The scattering length of the finite-range potential r − 1 − ln r in the s wave, bounded by its Born series

In the continuum in three dimensions, H = −∇² + g v(r) (ħ = 1, mass ½), with v(r) = r − 1 − ln r for r < 1 and v = 0 beyond. At zero energy and ℓ = 0 the radial function R approaches 1 − a/r. How tightly do N Born terms confine a at g = −10.1 and g = 50, and what changes with ℓ = 1?

Bounds are rounded outwards (lower ones down, upper ones up), as is the limit on the eigenvalues x, but coefficients in formulas go to the nearest. Percentages, except shares of μ, come from the printed numbers.

Expand R = Σ(−g)ⁿfₙ from the free solution f₀ = 1. Later orders are bounded and solve −fₙ₊₁″ − 2fₙ₊₁′/r = v fₙ with fₙ₊₁′(1) = −fₙ₊₁(1). Then a = m₀g − m₁g² + m₂g³ − …, with mₙ = fₙ₊₁(1).

v f₀ = −1 − ln(r) + r
f₁ = 1/12 + r²/36 + r² ln(r)/6 − r³/12
m₀ = 1/36 ≈ 0.02777778
v f₁ = −1/12 − ln(r)/12 + r/12 − r²/36 − 7r² ln(r)/36 − r² ln²(r)/6 + r³/9 + r³ ln(r)/4 − r⁴/12
f₂ = 19/3600 + r²/432 + r² ln(r)/72 − r³/144 − r⁴/2250 + r⁴ ln(r)/450 + r⁴ ln²(r)/120 − 7r⁵/10800 − r⁵ ln(r)/120 + r⁶/504
m₁ = 97/63000 ≈ 0.001539683
m₂ ≈ 0.00008988305, m₃ ≈ 5.286927×10⁻⁶, m₄ ≈ 3.113718×10⁻⁷, m₅ ≈ 1.834223×10⁻⁸, m₆ ≈ 1.080543×10⁻⁹

These are moments of a positive measure μ on the eigenvalues x of the Birman–Schwinger kernel K = √v (−∇²)⁻¹ √v, and a = ∫ g dμ/(1 + gx). Here Tr K = 1/12 ≈ 0.083333, which exceeds each x, so 0 < x < 1/12. For g > −12, Jensen's inequality for dμ shows that (g/36)/(1 + 97g/1750) is below a for repulsion and above it for attraction. For x dμ it gives a ≤ g/36 − (97g²/63000)/(1 + 51901g/889056). For (1 − 12x)dμ, whose mean is (m₁ − 12m₂)/(m₀ − 12m₁) ≈ 0.0495707, it gives a ≥ 0.0229583g/(1 + 0.0495707g) + 0.00481951g/(1 + g/12). With m₀m₂ − m₁² ≈ 1.2613×10⁻⁷, m₀m₃ − m₁m₂ ≈ 8.4677×10⁻⁹ and m₁m₃ − m₂² ≈ 6.1226×10⁻¹¹, the two-point Gauss rule sharpens the first formula to (g/36 + 0.000325187g²)/(1 + 0.0671353g + 0.000485424g²). Decimals are shown rounded, while these formulas, the Born sums and the bounds use unrounded ones. The tables use such rules for N moments, fixing nodes at the ends of the range as needed (Radau, Lobatto), and gaps are relative to a as found by direct integration.

At g = −10.1 the sector has no bound state, since 10.1 < 12:
N | Born sum | lower | upper | gap
1 | −0.2806 | −1.78 | −0.280 | 225%
2 | −0.4376 | −1.273 | −0.637 | 95%
3 | −0.5302 | −0.772 | −0.6632 | 16%
4 | −0.5852 | −0.679 | −0.665990 | 2.0%
5 | −0.6180 | −0.66630 | −0.6660400 | 0.039%
6 | −0.6374 | −0.6660504 | −0.666041722 | 0.0013%
Direct integration (uncertified) gives −0.666041741, so the four-term sum misses by 12% and the Gauss rule by 0.0078%.

At g = 50 the series diverges, its radius being below m₀/m₁ ≈ 18.04:
N | Born sum | lower | upper | gap
1 | 1.389 | 0.268 | 1.389 | 283%
2 | −2.460 | 0.368 | 0.644 | 70%
3 | 8.775 | 0.376 | 0.407 | 7.8%
4 | −24.27 | 0.39528 | 0.4035 | 2.1%
5 | 73.04 | 0.39540 | 0.395892 | 0.12%
6 | −213.6 | 0.3958106 | 0.395874 | 0.016%
7 | 630.6 | 0.3958113 | 0.39581398 | 0.00068%
Direct integration (uncertified) gives 0.39581374, so the upper bound has 94% of the slack at N = 4. The hard sphere's a ≤ 1 beats the upper bound up to N = 1.

With ℓ = 1, R approaches r − a/r², R/r = Σ(−g)ⁿfₙ, f₀ = 1 and −fₙ₊₁″ − 4fₙ₊₁′/r = v fₙ with fₙ₊₁′(1) = −3fₙ₊₁(1):
v f₀ = −1 − ln(r) + r
f₁ = 1/36 + 3r²/100 + r² ln(r)/10 − r³/18
m₀ = 1/450 ≈ 0.002222222
v f₁ = −1/36 − ln(r)/36 + r/36 − 3r²/100 − 13r² ln(r)/100 − r² ln²(r)/10 + 77r³/900 + 7r³ ln(r)/45 − r⁴/18
f₂ = 13/27000 + r²/1200 + r² ln(r)/360 − r³/648 + 13r⁴/137200 + 9r⁴ ln(r)/4900 + r⁴ ln²(r)/280 − 7r⁵/8000 − 7r⁵ ln(r)/1800 + r⁶/972
m₁ = 2689/133358400 ≈ 0.00002016371
m₂ ≈ 2.282588×10⁻⁷, m₃ ≈ 2.751649×10⁻⁹
Now Tr K = 1/36 ≈ 0.027778 and Tr K² = 31/162000 ≈ 0.00019136, so 0 < x < 1/72. For g > −72, 0.00118255g/(1 + 0.00484022g) + 0.00103967g/(1 + g/72) ≤ a ≤ g/450 − 0.0000201637g²/(1 + 0.0113203g). At g = −10.1 that is −0.0247718 ≤ a ≤ −0.0247668, around the integrated −0.024769225, a gap of 0.020% instead of 16%. The Gauss rule (g/450 + 0.0000132189g²)/(1 + 0.0150222g + 0.0000335899g²) gives a ≤ −0.024769192. Numerically, the largest x is 1/80.20 instead of 1/16.97, and its share of μ 63% instead of 93%.